The saturation field of the extended Hubbard model on the stacked honeycomb lattice

Spin-½ electrons move on an infinite three-dimensional lattice with sites A and B in each cell. Each cell's bonds, with the far end's cell offset in brackets, are of two types:
  α: A–B, B–A(1,0,0), B–A(0,1,0), with t = 1, V = 3
  β (between layers): A–A(0,0,1), B–B(0,0,1), with t = 0.25, V = 0.75
Each site has five bonds.

  H = Σ_bonds [−t T_ij + V n_i n_j] + Σ_sites U d_i,

with T_ij = Σ_σ (c†_iσ c_jσ + h.c.), n_i = n_i↑ + n_i↓ and d_i = n_i↑ n_i↓. Here U = 10. There is n = 1 electron per site. A field adds −ω times the total Sᶻ. What is the least ω = ω_c at which the state with all spins up is a ground state?

Bounds are rounded outwards (lower ones down, upper ones up), and Lanczos's values of Δ up. Percentages come from the printed bounds.

A lower bound on ω_c. The polarized state cannot hop, and is an eigenstate of H with energy 5.25 per site. If one flipped spin changes H by Δ, a dilute gas of them wins for ω < −Δ. Apply S⁻_A − S⁻_B, summed over the cells R with phase exp(ik·R) at k = (0, 0, π). Lanczos's recursion from this state has the diagonal elements 0, 7.09, ≈10.252, ≈9.8767, ≈10.197 and squared couplings 12.5, 9.8044, ≈13.892, ≈10.823. Numbers marked ≈ are rounded from exact fractions, which the later steps use. Two vectors give Δ = 3.545 − √(502681/40000 + 12.5) ≤ −1.4616, and further ones −1.5915, −1.6073 and −1.6089.
A larger basis has every configuration, up to translation, that H reaches in a few steps from a flip within one site. With 98 of them, the lowest Δ is about −1.542 at k = (0, 0, 0), −1.575 at (0, 0, π/2), −1.607 at (0, 0, π), −1.066 at (0, π, 0), −1.097 at (0, π, π/2), −1.128 at (0, π, π) and −1.292 at (2π/3, 2π/3, 2π/3). At k = (0, 0, π) the proved bounds are:
steps | configurations | ω_c is at least
1 | 12 | 1.4643
2 | 40 | 1.5923
3 | 98 | 1.6074
4 | 198 | 1.6089
6 | 572 | 1.6091
Going on to 870 configurations adds nothing at this precision.
The flip can also fall apart. A hole at k = (0, 0, π) changes H by at most −14.0000, and a distant down electron at k = (0, 0, 0) by at most 17.0000, which together prove nothing.

An upper bound. Spread the terms of one cell of H − ωSᶻ − μ Σ n_i over equivalent places in a cluster operator h, or in several (I, II, …). The whole is then a positive sum of symmetric copies of these, so if all spins up is lowest in each, it is an exact ground state. The table has the least ω for which this was proved, with each type of term's total shared equally and with the shares optimized. In equal sharing, each of several clusters counts once for every symmetric copy that it has per cell. All sites are equivalent. Sites are named by position, so B100 is site B of cell (1,0,0).
row | sites | bonds | equal weights | optimized | excess over 1.6091 | seconds
(a) | A000 B000; A000 A001 | 1α; 1β | 12.808 | 7.255 | 351% | 0.1
(b) | A000 B000 A001 | 1α 1β | 11.389 | 5.712 | 255% | <0.1
(c) | A000 B000 A001 B001 | 2α 2β | 5.634 | 5.634 | 250% | <0.1
(d) | A000 B000 B001 A010 | 2α 1β | 13.704 | 3.474 | 116% | 0.2
(e) | A000 B000 A001 B001 A010 | 3α 2β | 9.136 | 3.414 | 112% | 0.8
(f) | A000 B000 B001 A010 A100 | 3α 1β | 18.294 | 2.659 | 65% | 0.3
(g) | A000 B000 A001 B001 A010 A011 | 4α 3β | 6.733 | 3.317 | 106% | 0.9
(h) | B000 A001 B001 B002 A011 A101 | 3α 2β | 23.731 | 2.514 | 56% | 0.9
(i) | B000 B001 A010 B010 A100 B100 A110 | 6α 1β | 7.314 | 2.849 | 77% | 3
(j) | A000 B000 A001 B001 B002 A011 A101 | 4α 3β | 18.963 | 2.482 | 54% | 6

Row (a), with sites numbered from 1 as listed, has bonds α 12 in I and β 12 in II. At ω = 7.26 and μ = 14.367, take
  h on I = −3 T_12 + 17.143(d_1 + d_2)/2 + 9 n_1 n_2 − 22.904(n_1 + n_2)/2 − 12.443(Sᶻ_1 + Sᶻ_2)/2.
  h on II = −0.5 T_12 + 2.857(d_1 + d_2)/2 + 1.5 n_1 n_2 − 5.83(n_1 + n_2)/2 − 2.077(Sᶻ_1 + Sᶻ_2)/2.
All spins up has −20.1255 and −5.3685. With Sᶻ lower by ½, 1, 3/2, … the lowest levels exceed that by about 2.56, 0.003, 8.78, 12.44 on I; 0.03, 0.002, 1.07, 2.08 on II. So ω_c ≤ 7.26. The table's 7.255 has a separate certificate, not shown, with less rounded coefficients.

Row (b) has bonds α 12, β 13. At ω = 5.72 and μ = 15.499, take
  h = −3 T_12 − 0.5 T_13 + 14.202 d_1 + 5.735 d_2 + 0.063 d_3 + 9 n_1 n_2 + 1.5 n_1 n_3 − 17.6 n_1 − 11.867 n_2 − 1.531 n_3 − 5.704 Sᶻ_1 − 5.579 Sᶻ_2 − 0.157 Sᶻ_3.
All spins up has −26.218. The levels exceed that by about 0.08, 0.006, 0.008, 0.24, 9.91, 11.44. So ω_c ≤ 5.72. The table's 5.712 has a separate certificate.

Row (f) has bonds α 12 24 25, β 23. At ω = 2.66 and μ = 15.531, take
  h = −3(T_12 + T_24 + T_25)/3 − 0.5 T_23 + 4.522(d_1 + d_4 + d_5)/3 + 15.627 d_2 − 0.149 d_3 + 9(n_1 n_2 + n_2 n_4 + n_2 n_5)/3 + 1.5 n_2 n_3 − 11.298(n_1 + n_4 + n_5)/3 − 18.326 n_2 − 1.438 n_3 − 2.377(Sᶻ_1 + Sᶻ_4 + Sᶻ_5)/3 − 2.659 Sᶻ_2 − 0.284 Sᶻ_3.
All spins up has −23.222. The levels exceed that by about 0.02, 0.0005, 0.05, 0.33, 0.16, 0.92, 1.31, 1.57, 4.99, 5.32. So ω_c ≤ 2.66. The table's 2.659 has a separate certificate.

Row (h) has bonds α 23 35 36, β 13 34. At ω = 2.52 and μ = 15.561, take
  h = −3(T_23 + T_35 + T_36)/3 − 0.5(T_13 + T_34)/2 + 0.109(d_1 + d_4)/2 + 4.173(d_2 + d_5 + d_6)/3 + 15.718 d_3 + 9(n_2 n_3 + n_3 n_5 + n_3 n_6)/3 + 1.5(n_1 n_3 + n_3 n_4)/2 − 1.595(n_1 + n_4)/2 − 11.148(n_2 + n_5 + n_6)/3 − 18.379 n_3 − 0.159(Sᶻ_1 + Sᶻ_4)/2 − 2.365(Sᶻ_2 + Sᶻ_5 + Sᶻ_6)/3 − 2.516 Sᶻ_3.
All spins up has −23.142. The levels exceed that by about 0.03, 0.002, 0.03, 0.07, 0.14, 0.04, 0.49, 0.80, 1.41, 1.45, 4.83, 5.04. So ω_c ≤ 2.52. The table's 2.514 has a separate certificate.

Row (j) is best, and equal weights reach only 5.634. Result: 1.6091 ≤ ω_c ≤ 2.482. So no larger complex can lie more than 0.8729 per flip below the best of the trial states. The upper bound comes from row (j), by a separate certificate that is not shown.